Bazley's bounds for two particles in a two-dimensional trap, with Rydberg-dressed repulsion

Two particles in ℝ² have H = ½(p₁² + p₂² + r₁² + r₂²) + V in oscillator units, with V = 800/(64 + r⁶) at distance r. E is the lowest level with relative angular momentum 5 (as for polarized fermions) and an unexcited centre of mass.

Bounds are rounded outwards (lower ones down, upper ones up). Gaps come from the printed numbers.

Write the state as f(r) times the free r⁵ exp(−r²/4). On f, H = 7 + K + V, and means ⟨…⟩ have the weight r¹¹ exp(−r²/2). Here Krᵏ = k rᵏ − k(k + 10) rᵏ⁻², so Kr² = −24 + 2r². ⟨Krᵏ⟩ = 0 gives ⟨r²⟩ = 12, ⟨r⁴⟩ = 168, ⟨r⁶⟩ = 2688, ⟨r⁸⟩ = 48384 and ⟨r¹⁰⟩ = 967680.

K has eigenfunctions f₀ = 1 and f₁ = 1 − (1/12)r², at 0 and 2, and ⟨f₁²⟩ = ⟨1 − (1/6)r² + (1/144)r⁴⟩ = 1 − 2 + 7/6 = 1/6. If P projects on the first n, Schwarz's inequality gives Bazley's V ≥ P(PV⁻¹P)⁻¹P. K plus this smaller operator is an n × n matrix with all other levels untouched, so its levels are lower bounds. V⁻¹ = (64 + r⁶)/800 needs
⟨f₀|64 + r⁶|f₀⟩ = ⟨64 + r⁶⟩ = 64 + 2688 = 2752
⟨f₀|64 + r⁶|f₁⟩ = ⟨64 − (16/3)r² + r⁶ − (1/12)r⁸⟩ = 64 − 64 + 2688 − 4032 = −1344
⟨f₁|64 + r⁶|f₁⟩ = ⟨64 − (32/3)r² + (4/9)r⁴ + r⁶ − (1/6)r⁸ + (1/144)r¹⁰⟩ = 4064/3.
Normalized, V⁻¹ ≈ [[3.440, −4.115], [−4.115, 10.16]], which is inverted before rounding.
n = 1 gives the level 800/2752 ≈ 0.291 < 2, so E − 7 ≥ 0.290.
For n = 2, inverting and adding K gives [[0.5639, 0.2284], [0.2284, 2.1909]], with lowest eigenvalue 1.3774 − √(0.8135² + 0.2284²) ≈ 0.532 < 4, so E − 7 ≥ 0.532.

Rayleigh–Ritz in the same functions gives upper bounds. Here are the bounds on E − 7, with gaps relative to V's shift of this level, about 0.672.
n | lower | upper | gap
1 | 0.290 | 1.038 | 111%
2 | 0.532 | 0.691 | 24%
4 | 0.6635 | 0.6723 | 1.3%
8 | 0.6708 | 0.6720 | 0.18%
16 | 0.671800 | 0.671813 | 0.0019%
32 | 0.67181089 | 0.67181107 | 2.7×10⁻⁵%
Inner projections and Rayleigh–Ritz on 24 powers of r, odd ones included (0.26 s), give 0.671811043 ≤ E − 7 ≤ 0.671811057. Altogether 7.671811043 ≤ E ≤ 7.671811057.